Rydberg blockade on a 47-site patch of the honeycomb lattice, at detuning Δ = 1

47 atoms sit on a triangular grid of spacing 1 (dots are empty):
 .   .   .   .   1   .   .   .
   .   .   .   .   2   3   .   .
 .   .   .   .   4   .   5   6
   .   7   8   .   9  10   .   .
11  12   .  13  14   .  15  16
   .  17  18   .  19  20   .  21
 .  22   .  23  24   .  25  26
   .  27  28   .  29  30   .  31
32  33   .  34  35   .  36  37
   .  38  39   .  40  41   .   .
 .   .   .   .  42   .  43  44
   .   .   .   .  45  46   .   .
 .   .   .   .  47   .   .   .
A radius of 1.9 blockades 159 pairs. No such pair may be doubly excited. In units of half the Rabi frequency, H = −Σ σˣᵢ − Δk on the allowed configurations, where k counts excited atoms and Δ = 1. Bound the lowest energy E₀.

Bounds, including those on Hψ/ψ, ⟨k⟩ and the cliques' levels, are rounded outwards (lower ones down, upper ones up). Widths come from the printed bounds.

Keeping the blockade only inside the cliques {1,2,3,4}, {5,9,10,15}, {6,16}, {7,11,12,17}, {8,13,14,18}, {19,23,24,29}, {20,30}, {21,25,26,31}, {22}, {27,32,33,38}, {28,34,35,39}, {36,40,41,43}, {37,44}, {42,45,46,47} enlarges the space, which can only lower the energy. Each clique is then a superatom whose drive grows as √size, with lowest level −(1 + √(1 + 4×4))/2 > −2.562, −(1 + √(1 + 4×2))/2 = −2 and −(1 + √(1 + 4×1))/2 > −1.619, so E₀ ≥ −10×2.562 − 3×2 − 1.619 = −33.239. Keeping it inside the larger parts {1…23} and {24…47}, with 3782 and 4012 states, certified diagonalization gives E₀ ≥ −14.829 − 13.461 = −28.29.

Off-diagonal elements are ≤ 0, so E₀ ≥ min Hψ/ψ for any ψ > 0 (Barta). The N(k) configurations with k excitations leave at most F(k) atoms free to be excited. Take ψ = 0.71ᵏ. Then Hψ/ψ (last column) is lowest for an excited set that leaves the most free:
k | N | F | −k/0.71 − k − 0.71F ≥
0 | 1 | 47 | −33.37
1 | 47 | 43 | −32.94
2 | 922 | 39 | −32.51
3 | 9911 | 36 | −32.79
4 | 64,496 | 32 | −32.36
5 | 265,346 | 29 | −32.64
6 | 701,400 | 25 | −32.21
7 | 1,190,609 | 22 | −32.48
8 | 1,281,483 | 18 | −32.05
9 | 854,980 | 15 | −32.33
10 | 342,932 | 12 | −32.61
11 | 79,918 | 9 | −32.89
12 | 10,570 | 6 | −33.17
13 | 791 | 2 | −32.73
14 | 28 | 0 | −33.72
So this ψ gives E₀ ≥ −33.72. From above, ψ = 0.65ᵏ weights the rows by N×0.4225ᵏ ≈ 1, 19.9, 165, 747, 2055, 3572, 3990, 2861, 1301, 367, 62.2, 6.12, 0.342, 0.0108, 0.000162. The unrounded weights give ⟨k⟩ ≥ 5.746, so E₀ ≤ −(1 + 2/0.65)⟨k⟩ ≤ −23.42.

Now let ψ be any function of k. Barta gives E₀ ≥ −32.44 if every ratio r(k) = ψ(k+1)/ψ(k) has F(k)r(k) ≤ 32.44 − k − k/r(k−1). Rounding each down:
  r(0) = 32.44/47 → 0.6902
  r(1) = (32.44 − 1 − 1/0.6902)/43 → 0.6974
  r(2) = (32.44 − 2 − 2/0.6974)/39 → 0.7069
  r(3) = (32.44 − 3 − 3/0.7069)/36 → 0.6998
  r(4) = (32.44 − 4 − 4/0.6998)/32 → 0.7101
  r(5) = (32.44 − 5 − 5/0.7101)/29 → 0.7034
  r(6) = (32.44 − 6 − 6/0.7034)/25 → 0.7164
  r(7) = (32.44 − 7 − 7/0.7164)/22 → 0.7122
  r(8) = (32.44 − 8 − 8/0.7122)/18 → 0.7337
  r(9) = (32.44 − 9 − 9/0.7337)/15 → 0.7448
  r(10) = (32.44 − 10 − 10/0.7448)/12 → 0.7511
  r(11) = (32.44 − 11 − 11/0.7511)/9 → 0.7549
  r(12) = (32.44 − 12 − 12/0.7549)/6 → 0.7573
  r(13) = (32.44 − 13 − 13/0.7573)/2 → 1.1368
and finally 32.44 − 14 − 14/1.1368 ≈ 6.1 ≥ 0. This is a tridiagonal eigenproblem with squared off-diagonals (k+1)F(k) = 47, 86, 117, 144, 160, 174, 175, 176, 162, 150, 132, 108, 78, 28. Rayleigh's upper bound replaces F(k) by its mean (k+1)N(k+1)/N(k), giving 47, 78.5, 96.7, 104, 103, 95.2, 83.2, 68.9, 54.0, 40.1, 28.2, 19.0, 12.6, 6.94.

Barta's and Rayleigh's bounds, each optimized separately, with parameters counted after symmetry and widths relative to the 9.52 that driving provably gains below −14:
  ψ(k), from the two tridiagonal eigenvalues (14 parameters): [−32.44, −23.52], 94%
The larger parts do better from below, and narrow that to [−28.29, −23.52], 50%.

Elsewhere ψ(k) gives [−9.80, −8.75] at Δ = −4, [−24.76, −18.51] at Δ = 0, [−41.98, −31.47] at Δ = 2 and [−281.44, −280.34] at Δ = 20. For large Δ the ends approach −14Δ − 28/Δ and −14Δ − 6.94/Δ.